12 repelling beads joined by 11 springs into a tree

Classical beads a to l move in three dimensions. Each of the springs ab, bc, cd, cj, ck, cl, de, dg, di, ef, gh has the energy r²/2, and each of the 66 pairs of beads adds 1/r, r being their distance. Springs can cross. Enclose the lowest energy E₀.

Bounds are rounded outwards (lower ones down, upper ones up), the best c down, and energies in other dimensions up. Unless stated otherwise, gaps come from the printed bounds.

For any w > 0, 1/r ≥ m(w) − wr²/2 with m = (3/2)w^(1/3), and equality at w = 1/r³. Giving each pair a weight w leaves Σ m(w) plus a quadratic form in the positions, with the matrix Ω = L − L(w), where L is the springs' graph Laplacian and L(w) that of the weights. So Ω ⪰ 0 proves E₀ ≥ Σ m(w).

Equal weights. The degrees are 1, 2, 5, 4, 2, 1, 2, 1, 1, 1, 1, 1, and det(λ − L) = λ(λ − 1)²(λ² − 3λ + 1)(λ⁷ − 17λ⁶ + 108λ⁵ − 325λ⁴ + 488λ³ − 353λ² + 113λ − 12). Its lowest nonzero root, 0.2051, must cover the eigenvalue 12w of L(w), so w = 0.01709 (rounded down) and E₀ ≥ 25.50.

Paths. There are 11, 19, 22, 12, 2 pairs at graph distances D = 1, 2, 3, 4, 5. Try w = c/D³. By Cauchy–Schwarz a pair's r² is at most D times the sum of r² along a shortest path, so it loads each spring there by c/D², shared equally among such paths. The loads, divided by c, are
cd: 1 + 7/4 + 15/9 + 11/16 + 2/25 = 5.1842
bc: 1 + 5/4 + 7/9 + 5/16 + 2/25 = 3.4203
de dg: 1 + 4/4 + 8/9 + 6/16 + 1/25 = 3.3039
cj ck cl: 1 + 4/4 + 4/9 + 2/16 = 2.5694
di: 1 + 3/4 + 6/9 + 1/16 = 2.4792
ab: 1 + 1/4 + 4/9 + 3/16 + 2/25 = 1.9619
ef gh: 1 + 1/4 + 3/9 + 5/16 + 1/25 = 1.9358
Loads up to 1 keep Ω ⪰ 0, so c ≈ 0.1929. The unrounded c gives m ≈ 0.8667, 0.4333, 0.2889, 0.2167, 0.1733 and E₀ ≥ 27.06. Testing Ω directly allows c = 0.3152, for 31.88.

Free weights. E is convex in the Gram matrix of the beads, so its minimum in 11 dimensions is easy to find, and its unrounded distances give the best w, here rounded down.
pairs | D | r | w | m | r in 3D
ab | 1 | 1.223 | 0.546 | 1.2260 | 1.23
bc | 1 | 1.659 | 0.219 | 0.9041 | 1.72
cd | 1 | 2.133 | 0.103 | 0.7031 | 2.18
cj ck cl | 1 | 1.349 | 0.407 | 1.1116 | 1.30–1.31
de dg | 1 | 1.585 | 0.251 | 0.9462 | 1.59
di | 1 | 1.288 | 0.468 | 1.1646 | 1.29
ef gh | 1 | 1.216 | 0.556 | 1.2334 | 1.22
ac | 2 | 2.881 | 0.0418 | 0.5206 | 2.95
bd | 2 | 3.456 | 0.0242 | 0.4339 | 3.90
bj bk bl | 2 | 2.207 | 0.093 | 0.6796 | 1.99
ce cg | 2 | 3.318 | 0.0273 | 0.4517 | 3.37
ci | 2 | 2.843 | 0.0435 | 0.5275 | 2.90
df dh | 2 | 2.800 | 0.0455 | 0.5355 | 2.80
dj dk dl | 2 | 2.869 | 0.0423 | 0.5226 | 2.69–2.72
eg | 2 | 2.388 | 0.0734 | 0.6280 | 2.37
ei gi | 2 | 2.126 | 0.104 | 0.7054 | 2.11
jk jl kl | 2 | 2.035 | 0.118 | 0.7357 | 2.21–2.25
ad | 3 | 4.597 | 0.0102 | 0.3253 | 5.13
aj ak al | 3 | 3.247 | 0.0291 | 0.4614 | 3.03
be bg | 3 | 4.556 | 0.0105 | 0.3285 | 5.01
bi | 3 | 3.955 | 0.0161 | 0.3788 | 4.53
cf ch | 3 | 4.419 | 0.0115 | 0.3386 | 4.48
eh fg | 3 | 3.387 | 0.0257 | 0.4427 | 3.36
ej ek el gj gk gl | 3 | 3.920 | 0.0165 | 0.3819 | 3.53–4.21
fi hi | 3 | 3.162 | 0.0316 | 0.4742 | 3.14
ij ik il | 3 | 3.529 | 0.0227 | 0.4247 | 3.11–3.76
ae ag | 4 | 5.635 | 0.00558 | 0.2661 | 6.20
ai | 4 | 5.002 | 0.00798 | 0.2997 | 5.73
bf bh | 4 | 5.581 | 0.00575 | 0.2687 | 6.03
fh | 4 | 4.185 | 0.0136 | 0.3580 | 4.15
fj fk fl hj hk hl | 4 | 4.945 | 0.00827 | 0.3033 | 4.47–5.40
af ah | 5 | 6.603 | 0.00347 | 0.2271 | 7.18
Ω has the diagonal 0.289, 0.883, 3.294, 2.675, 0.897, 0.282, 0.897, 0.282, 0.125, 0.12, 0.12, 0.12, and exact elimination finds only the positive pivots 0.289, 0.169, 0.262, 0.640, 0.529, 0.004, 0.05, 0.0005, 0.0007, 0.002, 0.001. So E₀ ≥ 35.82. Weights of 14 digits (0.01 s) give 35.84, and with the best of 150 descents in 3D,
35.84 ≤ E₀ ≤ 36.00.

Relative to the upper bound, the gap is 29% with equal weights, 25% with paths, 11% with the best c and 0.44% with free weights. The relaxed optimum spans 6 dimensions (numerically), with Σx² = 49.9, 11.6, 5.28, 2.45, 2.07, 2.07 along its principal axes. The trial has Σx² = 58.2, 13.9, 5.22. Of the gap, from unrounded values, 0.5% is the quadratic form Ω, and the tangents lose 99.5%, led by the rows of bj (14.3%), jk (13.7%) and ej (11.8%). The best energies found in 1D (43.48) and in 2D (36.67) obey the same bound.